Pairing of 9 active electrons in levels of a ring: quasi-spin bounds

Above three frozen levels, the model keeps five levels (m=±3, m=±4, m=±5, m=±6, m=±7) at ε = 0, 7, 16, 27, 40 (in model units), with room for 2, 2, 2, 2, 2 time-reversed pairs. Of the 9 electrons, one in m=±6 stays unpaired (seniority 1), and its fixed energy 27 is left out. With p_j pairs in level j, and S₊ = Σ S_j₊ creating a pair in any state,
H = 14 p₂ + 32 p₃ + 54 p₄ + 80 p₅ − G S₊S₋, G = 2.
Bound the lowest energy E in this sector.

Bounds are rounded outwards (lower ones down, upper ones up), and the terms that go into them to the safe side. Gaps come from the printed numbers, unless stated otherwise.

Blocking leaves Ω = 2, 2, 2, 1, 2 places for 4 pairs. The levels are quasi-spins 1, 1, 1, 1/2, 1, with S_j₊S_j₋ = p_j(Ω_j − p_j + 1). The Fermi sea p = (2, 2, 0, 0, 0) gives E ≤ 28 − 2·(2·1 + 2·1) = 20. The total quasi-spin is ≤ 9/2, so its Casimir gives S₊S₋ ≤ 4·6 = 24 and E ≥ 28 − 2·24 = −20. The state φ that attains 24 fills each level to 4/9, and has energy (4/9)·306 − 48 ≤ 88.00.

Schur complement. The state φ draws 4 of 9 places without replacement, so its energy variance is (4·5/8)·[18156/9 − (306/9)²] ≤ 2153.334. Orthogonal to φ the quasi-spin is ≤ 7/2, so S₊S₋ ≤ 3·5 and H ≥ 28 − 2·15 = −2. The lower root of (88 − E)(−2 − E) = 2153.334 gives E ≥ −21.65.

Cauchy–Schwarz. With weights w = 0.34, 0.33, 0.22, 0.05, 0.06 of sum 1, S₊S₋ ≤ Σ S_j₊S_j₋/w_j, so H ≥ Σ f_j(p_j) with convex f_j:
f₁ = −(2/0.34) p(3 − p), increments −11.76, 0
f₂ = 14 p − (2/0.33) p(3 − p), increments 1.88, 14.00
f₃ = 32 p − (2/0.22) p(3 − p), increments 13.82, 32.00
f₄ = 54 p − (2/0.05) p(2 − p), increments 14.00
f₅ = 80 p − (2/0.06) p(3 − p), increments 13.33, 80.00
The 4 smallest increments end at 13.33 (next: 13.82) and give p = (2, 1, 0, 0, 1), so E ≥ −11.765 + 1.878 + 0 + 0 + 13.333 ≥ 3.44.

Two-level pieces. Write H as a sum of four pieces, each with one step of the spectrum and a share of G, so that E is at least the sum of their minima. With q pairs above level k, a piece is tridiagonal in q, for two quasi-spins that Perron–Frobenius makes maximal.
k | piece | quasi-spins | q | lowest ≥
1 | 14 q − 0.02 S₊S₋ | 1, 7/2 | 2 to 4 | 27.719
2 | 18 q − 1.46 S₊S₋ | 2, 5/2 | 0 to 4 | −10.854
3 | 22 q − 0.5 S₊S₋ | 3, 3/2 | 0 to 3 | −6.436
4 | 26 q − 0.02 S₊S₋ | 7/2, 1 | 0 to 2 | −0.321
Piece 1 has diagonal (27.72, 41.66, 55.68) and off-diagonal −0.02·(√30, √32). Shifted by −27.719, its pivots are 0.00100, 1.94, 28 > 0.
Piece 3 has diagonal (−6, 14.5, 37, 61.5) and off-diagonal −0.5·(6, √48, √30). Shifted by 6.436, its pivots are 0.436, 0.294, 2.59, 65 > 0.
Piece 4 has diagonal (−0.32, 25.66, 51.72) and off-diagonal −0.02·(√32, √30). Shifted by 0.321, its pivots are 0.00100, 13.2, 52 > 0.
Summing all four, E ≥ 10.10.

Barta. No off-diagonal element of H is positive, so E is at least the least local energy Hψ/ψ of any ψ > 0. With the amplitude Π x_j^p_j on each placement of the 4 pairs, Hψ/ψ = Σ 2ε_j p_j − G[4 + (Σ p_j/x_j)(Σ (Ω_j − p_j) x_j)]. For x = 1, 0.778, 0.218, 0.165, 0.112, the five lowest of the 35 fillings p and the highest are
(2, 2, 0, 0, 0): 28 − 2·(4 + 4.571·0.825) ≥ 12.45
(2, 0, 2, 0, 0): 64 − 2·(4 + 11.1744·1.945) ≥ 12.53
(0, 0, 2, 1, 1): 198 − 2·(4 + 24.164·3.668) ≥ 12.73
(0, 0, 2, 0, 2): 224 − 2·(4 + 27.0315·3.721) ≥ 14.83
(2, 1, 1, 0, 0): 46 − 2·(4 + 7.873·1.385) ≥ 16.19
(0, 2, 0, 0, 2): 188 − 2·(4 + 20.428·2.601) ≥ 73.73
So E ≥ 12.45.

The projected BCS state (S₁₊ + 0.61 S₂₊ + 0.11 S₃₊ + 0.054 S₄₊ + 0.033 S₅₊)⁴|blocked⟩/4! has a squared norm of about 0.169, the t⁴ coefficient of (1 + t)² (1 + 0.3721 t)² (1 + 0.0121 t)² (1 + 0.002916 t) (1 + 0.001089 t)². It has ⟨p⟩ ≈ 1.95, 1.87, 0.153, 0.0188, 0.0141 and, from unrounded values, Σ 2ε_j⟨p_j⟩ ≤ 33.1437 and ⟨S₊S₋⟩ ≥ 8.31446, so E ≤ 33.1437 − 2·8.31446 ≤ 16.515. Barta's least and greatest local energies Hψ/ψ for a converged ψ > 0 (35 components, 20 ms) give 16.430 ≤ E ≤ 16.431, with ⟨p⟩ ≈ 1.95, 1.86, 0.163, 0.0193, 0.0148. That upper bound is a gain of 3.569 on the sea, of which this projected state misses 2.4%.

The column G = 2 gives the gap from each lower bound above to 16.431, as a share of that gain. The other two use their own gains, and retuned, unrounded bounds.
method | G = 0.5 | G = 2 | G = 8 | time
Casimir | 6483% | 1021% | 101% | <1 ms
Schur | 15212% | 1067% | 50% | <1 ms
Cauchy–Schwarz | 1456% | 364% | 108% | 60 ms
two-level pieces | 128% | 177% | 15% | 70 ms
Barta | 207% | 112% | 9.3% | 50 ms